The π population of C5 in 2-borylfuran from density matrices under an energy cap

2-Borylfuran, C₄H₅BO, is the planar ring O–C(BH₂)–CH–CH–CH, numbered 1 to 5 in that order, with B6 on C2. The ring atoms lie on a circle in the yz plane, with z pointing from its centre to O1 and numbers increasing from +z towards +y, and outside bonds are radial (120° angles within substituents). It has O1–C2 = 1.37, C2–C3 = 1.40, C3–C4 = 1.42, C4–C5 = 1.38, C5–O1 = 1.33, C2–B6 = 1.51, B–H = 1.19 and C–H = 1.09 Å. Ĥ is the Coulomb Hamiltonian of 6 π electrons (36 more are frozen) in 6 orbitals: π₁² π₂² π₃² of Hartree–Fock (RHF) in cc-pVDZ, and the 3 virtual π combinations closest to the STO-3G space. Its rounded integrals define a finite-basis problem, not the continuum one. Energies are in mEh, with totals counted from E(RHF) = −253.906 Eh. The Fock levels are π₁ −641 (62% on O1), π₂ −400, π₃ −327 (37% on C2), π₄ 150 (47% on B6), π₅ 303 and π₆ 384 (33% on C2). Percentages are uncertified weights of orbitals on atoms and, below, of vectors in excitations i → a of the RHF determinant (only the largest are listed).

ψ is the lowest of 175 ¹A′ states (in Cs), and A is the π population of C5, the number of electrons in its atomic orbital. Operators are projected on these states. Atomic orbitals are the valence STO-3G functions, projected on the active orbitals and Löwdin-orthogonalized. Enclose ⟨A⟩ in ψ by semidefinite programs over the 372 elements of the one- and two-electron density matrices, given the electron number N, the spin S and an upper bound U on the energy. Bounds are rounded outwards. Widths are taken from the printed bounds; other table entries, intermediate steps and diagnostics use unrounded values.

The one-electron matrix of A has the rounded eigenvalues 0 (×5), 1. Filling the unrounded ones from either end with 3 pairs gives A₋ = 0 ≤ A ≤ A₊ = 2. Shell by shell, RHF gives 2×0.1629 (π₁) + 2×0.0237 (π₂) + 2×0.3019 (π₃) ≈ 0.977. Every state has ⟨O†O⟩ ≥ 0 for O ~ aa (D), a†a† (Q) and a†a (G), and ⟨O†O + OO†⟩ ≥ 0 for aaa (T1) and a†aa (T2). For O ~ a†a that keep its spin and spatial symmetry, the eigenstate ψ also obeys 15 Brillouin equations ⟨[Ĥ, O]⟩ = 0 (B) and, being the lowest, stability, ⟨[O†, [Ĥ, O]]⟩ ≥ 0 (St). So ⟨A⟩ lies between the extremes of A over all density matrices that pass these tests and have ⟨Ĥ⟩ ≤ U; no gap is needed. With U = −47.94, from full CI, verified dual solutions give these intervals, whose widths are in units of 0.0308, the distance from RHF's 0.9770 to the uncertified true 1.0078:
conditions | largest block | seconds | energy ≥ | ⟨A⟩ | width
D and occupations ≤ 2 | 21 | 0.36 | −1230 | [A₋, A₊] | 65
DQ | 21 | 0.55 | −105 | [0.63, 1.42] | 26
DQG | 36 | 1.2 | −52.8 | [0.88, 1.13] | 8.1
DQG + B | 36 | 1.2 | −52.8 | [0.976, 1.038] | 2.0
DQG + T1 + T2 | 216 | 28 | −48.014 | [0.992, 1.023] | 1.0
DQG + T1 + T2 + B | 216 | 28 | −48.014 | [1.0042, 1.0114] | 0.23

B removes 75% of the DQG width. It cannot raise the energy bound, since the relaxed set is closed under orbital rotations. T1 and T2 take the distance from that bound to U from 4.86 to 0.074, for which a square-root law predicts a width of 0.25×√(0.074/4.86) ≈ 0.031; it is 0.031. Keeping occupations between 0 and 2, DQG + B gives [0.94, 1.06] without D, [0.95, 1.09] without Q and [0.88, 1.17] without G.

On states of this N and S, with the squares O†O sorted by O's spin, the DQG certificates read, with rounded multipliers, A − 0.88 ⪰ 0.0128(U − Ĥ) + squares, whose mean in ψ includes 27% from singlet G, 24% from singlet Q and 23% from triplet G; and 1.13 − A ⪰ 0.0126(U − Ĥ) + squares, whose mean in ψ includes 30% from singlet G, 27% from singlet Q and 19% from triplet G. DQG's extreme one-electron density matrices (uncertified) differ most in:
element | of A | at the minimum | in ψ | at the maximum
π₃–π₄ | 0.227 | −0.068 | 0.025 | 0.088
π₃–π₅ | 0.311 | −0.058 | 0.010 | 0.085
π₁–π₅ | 0.229 | −0.024 | 0.009 | 0.055
π₁–π₄ | 0.167 | −0.024 | 0.009 | 0.052
The minimum has |⟨[Ĥ, O]⟩| = 88 for the rotation of π₃ into π₅, and a violated doublet T2 condition, led by a†(π₃) a(π₄) a(π₂). The maximum has |⟨[Ĥ, O]⟩| = 92 for the rotation of π₃ into π₅, and a violated doublet T2 condition, led by a†(π₃) a(π₄) a(π₂).

Looser caps give these intervals, beside the extremes over genuine states under the same cap:
cap U | all ¹A′ states (uncertified) | DQG | DQG + B | DQG + B + St
none | – | [A₋, A₊] | [0.00, 1.99] | [0.39, 1.69]
0 (RHF) | [0.62, 1.39] | [0.59, 1.41] | [0.89, 1.14] | [0.89, 1.14]
−46.4 (CISD) | [0.94, 1.08] | [0.86, 1.15] | [0.972, 1.044] | [0.972, 1.044]
−47.94 (full CI) | [1.0048, 1.0108] | [0.88, 1.13] | [0.976, 1.038] | [0.976, 1.038]

Under the RHF and CISD caps, DQG + B gives a narrower interval than perfect knowledge of which density matrices belong to states would. With no cap, B and St leave 65% of DQG's interval, and B alone 99.5%. The RHF value, 0.97697, is first excluded by DQG + T1 + T2, and DQG + T1 + T2 + B proves that correlation in this space raises ⟨A⟩ by 0.0272 to 0.0345.